Free energy of the hard-core lattice gas on the dice lattice with two types of bond

The infinite dice lattice has sites A, B and C in each cell (x,y). With a bare letter meaning cell 0, the bonds of type 1 are the translates of A–B, A–B(−1,0) and A–B(0,−1); those of type 2 are the translates of B–C, B–C(−1,0) and B–C(0,−1). Each site holds n = 0 or 1 particles. The Boltzmann weight has a factor (1 − nᵢnⱼ) for each bond of type 1, (5/4)^(nᵢnⱼ) for each bond of type 2 and 2^nᵢ for each site. Z sums these weights on a box of N sites with free boundaries. Bound p = lim (ln Z)/N, which is −βf per site.

Bounds are rounded outwards (lower ones down, upper ones up). Gaps and percentages come from the printed numbers.

Give the states 0, 1 independent probabilities (1, 0) on A; (2/9, 7/9) on B and C, which breaks no exclusion. By Gibbs–Bogoliubov, p is at least any state's entropy plus its mean log weight, here 0.35314 + (49/81) ln(5/4) + (14/27) ln 2, so p ≥ 0.8475.

Order the sites by y, then x, then letter, and write the weight as a product of one factor W per site, which depends on that site and on a few earlier ones, its shield. Summing over the last site turns its W into a number R(shield), and so on backwards, so each site multiplies Z by between min R and max R. Moving a positive factor from some sites in one W to their translates in another leaves p unchanged, and can make R more even. Each site is numbered 0, and its shield 1, 2, … is the first k of its list, but always includes those before the semicolon, with which it interacts.
A: B(−1,0), B(0,−1); B(1,−1), C(−1,0), C(0,−1), B(2,−1), C(1,−1), B(3,−1), B(−2,0), C(2,−1)
B: A, C(−1,0), C(0,−1); B(1,−1), B(2,−1), B(−1,0), C(1,−1), B(3,−1), B(−2,0), C(2,−1)
C: B; B(2,−1), B(1,−1), C(1,−1), B(3,−1), B(−1,0), C(2,−1), C(−1,0), B(4,−1), B(−2,0)
States that break an exclusion within the shield cannot occur, and are left out.

With nothing moved, only the sites that interact with site 0 matter.
A: W = (1 − n₀n₁)(1 − n₀n₂) · 2^n₀, so R(00) = 1 + 2 = 3, R(01) = R(10) = R(11) = 1.
B: W = (1 − n₀n₁) · (5/4)^(n₀n₂ + n₀n₃) · 2^n₀, so R(000) = 1 + 2 = 3, R(001) = R(010) = 1 + 5/2 = 7/2, R(011) = 1 + 25/8 = 33/8, and otherwise R = 1.
C: W = (5/4)^(n₀n₁) · 2^n₀, so R(0) = 1 + 2 = 3, R(1) = 1 + 5/2 = 7/2.
Hence 1 × 1 × 3 ≤ e^(3p) ≤ 3 × 33/8 × 7/2, and 0.366 ≤ p ≤ 1.257.

At k = 1, move factors from 1 of A to 0 of B; 2 of A to 0 of B; 1 of B to 0 of A; 2 of B to 0 of C and 1 of C to 0 of B.
A: W = (1 − n₀n₁)(1 − n₀n₂) · 2^n₀ · (4/3)^(n₁ + n₂) · (3/8)^n₀, so R(00) = 1 + 3/4 = 7/4, R(01) = R(10) = 4/3, R(11) = 16/9.
B: W = (1 − n₀n₁) · (5/4)^(n₀n₂ + n₀n₃) · 2^n₀ · (3/4)^(2n₀) · (8/3)^n₁ · (7/8)^n₂ · (7/6)^n₀, so R(000) = 1 + 1.313 = 2.313, R(001) = 1 + 1.641 = 2.641, R(010) = 0.875 + 1.436 = 2.311, R(011) = 0.875 + 1.794 = 2.669, R(100) = R(101) = 2.667, R(110) = R(111) = 2.333.
C: W = (5/4)^(n₀n₁) · 2^n₀ · (8/7)^n₀ · (6/7)^n₁, so R(0) = 1 + 16/7 = 23/7, R(1) = 6/7 + 120/49 = 162/49.
Hence, rounding outwards, 4/3 × 2.310 × 23/7 ≤ e^(3p) ≤ 16/9 × 2.670 × 162/49, and 0.771 ≤ p ≤ 0.918.

At k = 4, move factors from 1 of A to 0 of B; 2 of A to 0 of B; 1 of B to 0 of A; 4 of B to 0 of B; 1 of C to 0 of B and 1,2 of A to 0,4 of B.
A: W = (1 − n₀n₁)(1 − n₀n₂) · 2^n₀ · (17/10)^(n₁ − n₁n₂ + n₂) · (7/20)^n₀, and R = 1 + 7/10 = 17/10 always.
B: W = (1 − n₀n₁) · (5/4)^(n₀n₂ + n₀n₃) · 2^n₀ · (10/17)^(2n₀ − n₀n₄) · (20/7)^n₁ · (11/8)^(n₀ − n₄) · (7/6)^n₀, so R(0000) = 2.110, R(0001) = 2.100, R(0010) = R(0100) = 2.388, R(0011) = R(0101) = 2.443, R(0110) = 2.735, R(0111) = 0.727 + 2.145 = 2.872, R(1001) = R(1011) = R(1101) = R(1111) = 2.078, and otherwise R = 2.857.
C: W = (5/4)^(n₀n₁) · 2^n₀ · (6/7)^n₁, and R = 1 + 2 = 3 always.
Hence, rounding outwards, 17/10 × 2.077 × 3 ≤ e^(3p) ≤ 17/10 × 2.872 × 3, and 0.786 ≤ p ≤ 0.895.

Next, arbitrary moved factors are optimized for each side separately, the lower one by a local search. The upper bound is then the Markov entropy decomposition, which replaces the entropy per site by that of a site given its shield. Gaps are relative to Δ ≈ 0.860, the midpoint of the best bounds.
k | shield states | p ≥ | p ≤ | gap/Δ | time
1 | 14 | 0.848 | 0.912 | 7.4% | 0.2 s
2 | 16 | 0.848 | 0.912 | 7.4% | 0.2 s
3 | 24 | 0.848 | 0.912 | 7.4% | 0.2 s
4 | 48 | 0.857 | 0.868 | 1.3% | 0.3 s
6 | 176 | 0.8592 | 0.8625 | 0.38% | 0.4 s
8 | 704 | 0.8599 | 0.8612 | 0.15% | 1 s
10 | 2,816 | 0.86022 | 0.86066 | 0.051% | 21 s

Adding C(−1,0) for A, B(1,−1) for B and C(1,−1) for C at k = 4 divides the gap by 5.8, while adding B(1,−1) for A and B(1,−1) for C at k = 3 doesn't change it to the digits shown. The Bethe approximation, 0.85971, lies 0.059% of Δ below the best lower bound. At k = 6, the upper bound is 1.257 with nothing moved, 0.9117 with one-site factors, 0.8665 with pairs and 0.8625 with triples, as with all factors.

The local distribution that attains the k = 10 upper bound has, uncertified, ⟨nᵢnⱼ⟩ = 0.511 on type 2 and ⟨nᵢ⟩ = 0.491, against 0.605 and 0.519 in the product state. With the weight 2^(nᵢ) changed to w^(nᵢ), w = 40/21 gives p ≤ 0.83689 and w = 21/10 gives p ≤ 0.88481. As p is convex in ln w, with slope ⟨nᵢ⟩, chords to p ≥ 0.86022 prove 0.478 ≤ ⟨nᵢ⟩ ≤ 0.504, averaged over sites.